10 repelling beads joined by 9 springs into a star with arms of 1, 1, 3 and 4 springs

Classical beads a to j move in three dimensions. Each of the springs ab, bc, cd, de, df, dg, gh, hi, ij has the energy r²/2, and each of the 45 pairs of beads adds 1/r, r being their distance. Springs can cross. Enclose the lowest energy E₀.

Bounds are rounded outwards (lower ones down, upper ones up), the best c down, and energies in other dimensions up. Gaps come from the printed bounds.

For any w > 0, 1/r ≥ m(w) − wr²/2 with m = (3/2)w^(1/3), and equality at w = 1/r³. Giving each pair a weight w leaves Σ m(w) plus a quadratic form in the positions, with the matrix Ω = L − L(w), where L is the springs' graph Laplacian and L(w) that of the weights. So Ω ⪰ 0 proves E₀ ≥ Σ m(w).

Equal weights. The degrees are 1, 2, 2, 4, 1, 1, 2, 2, 2, 1, and det(λ − L) = λ(λ − 1)²(λ⁷ − 16λ⁶ + 100λ⁵ − 310λ⁴ + 496λ³ − 382λ² + 114λ − 10). Its lowest nonzero root, 0.14899, must cover the eigenvalue 10w of L(w), so w = 0.01489 (rounded down) and E₀ ≥ 16.60.

Paths. There are 9, 11, 9, 8, 5, 2, 1 pairs at graph distances D = 1, 2, 3, 4, 5, 6, 7. Try w = c/D³. By Cauchy–Schwarz a pair's r² is at most D times the sum of r² along a shortest path, so it loads each spring there by c/D², shared equally among such paths. The loads, divided by c, are
dg: 1 + 4/4 + 5/9 + 6/16 + 5/25 + 2/36 + 1/49 = 3.2065
cd: 1 + 4/4 + 5/9 + 5/16 + 3/25 + 2/36 + 1/49 = 3.064
gh: 1 + 2/4 + 5/9 + 5/16 + 5/25 + 2/36 + 1/49 = 2.644
bc: 1 + 2/4 + 4/9 + 4/16 + 2/25 + 2/36 + 1/49 = 2.3504
hi: 1 + 2/4 + 2/9 + 4/16 + 4/25 + 2/36 + 1/49 = 2.2082
de df: 1 + 3/4 + 2/9 + 2/16 + 1/25 = 2.1372
ab: 1 + 1/4 + 1/9 + 3/16 + 1/25 + 1/36 + 1/49 = 1.6368
ij: 1 + 1/4 + 1/9 + 1/16 + 3/25 + 1/36 + 1/49 = 1.5918
Loads up to 1 keep Ω ⪰ 0, so c ≈ 0.3119. The unrounded c gives m ≈ 1.0172, 0.5086, 0.3391, 0.2543, 0.2034, 0.1695, 0.1453 and E₀ ≥ 21.33. Testing Ω directly allows c = 0.4023, for 23.22.

Free weights. E is convex in the Gram matrix of the beads, so its minimum in 9 dimensions is easy to find, and its unrounded distances give the best w, here rounded down.
pairs | D | r | w | m
ab | 1 | 1.152 | 0.654 | 1.3020
bc | 1 | 1.346 | 0.409 | 1.1134
cd | 1 | 1.574 | 0.256 | 0.9524
de df | 1 | 1.262 | 0.497 | 1.1882
dg | 1 | 1.606 | 0.241 | 0.9335
gh | 1 | 1.412 | 0.354 | 1.0611
hi | 1 | 1.304 | 0.451 | 1.1503
ij | 1 | 1.141 | 0.672 | 1.3139
ac | 2 | 2.498 | 0.0641 | 0.6003
bd | 2 | 2.920 | 0.0401 | 0.5134
ce cf | 2 | 2.220 | 0.0914 | 0.6757
cg | 2 | 2.940 | 0.0393 | 0.5100
dh | 2 | 3.018 | 0.0363 | 0.4967
ef | 2 | 1.991 | 0.126 | 0.7520
eg fg | 2 | 2.280 | 0.0843 | 0.6577
gi | 2 | 2.716 | 0.0499 | 0.5522
hj | 2 | 2.445 | 0.0684 | 0.6134
ad | 3 | 4.071 | 0.0148 | 0.3683
be bf | 3 | 3.406 | 0.0253 | 0.4404
bg | 3 | 4.232 | 0.0131 | 0.3536
ch | 3 | 4.297 | 0.0126 | 0.3490
di | 3 | 4.321 | 0.0123 | 0.3463
eh fh | 3 | 3.541 | 0.0225 | 0.4235
gj | 3 | 3.857 | 0.0174 | 0.3887
ae af | 4 | 4.490 | 0.011 | 0.3336
ag | 4 | 5.362 | 0.00648 | 0.2797
bh | 4 | 5.539 | 0.00588 | 0.2707
ci | 4 | 5.577 | 0.00576 | 0.2689
dj | 4 | 5.462 | 0.00613 | 0.2745
ei fi | 4 | 4.778 | 0.00916 | 0.3139
ah | 5 | 6.638 | 0.00341 | 0.2258
bi | 5 | 6.787 | 0.00319 | 0.2208
cj | 5 | 6.705 | 0.00331 | 0.2235
ej fj | 5 | 5.884 | 0.0049 | 0.2548
ai | 6 | 7.863 | 0.00205 | 0.1906
bj | 6 | 7.895 | 0.00203 | 0.1899
aj | 7 | 8.955 | 0.00139 | 0.1674
Ω has the diagonal 0.232, 0.822, 1.027, 2.399, 0.128, 0.128, 1.11, 1.023, 0.785, 0.22, and exact elimination finds only the positive pivots 0.232, 0.306, 0.207, 0.357, 0.003, 0.003, 0.233, 0.155, 0.009. So E₀ ≥ 24.557. Weights of 14 digits (<0.01 s) give 24.570135, and with the best of 150 descents in 3D,
24.570135 ≤ E₀ ≤ 24.570136.

Relative to the upper bound, the gap is 32% with equal weights, 13% with paths, 5.5% with the best c and under 0.0001% with free weights. The relaxed optimum spans 3 dimensions (numerically), with Σx² = 74.7, 6.96, 1.98 along its principal axes. The best energies found in 1D (36.2378) and in 2D (24.6683) obey the same bound.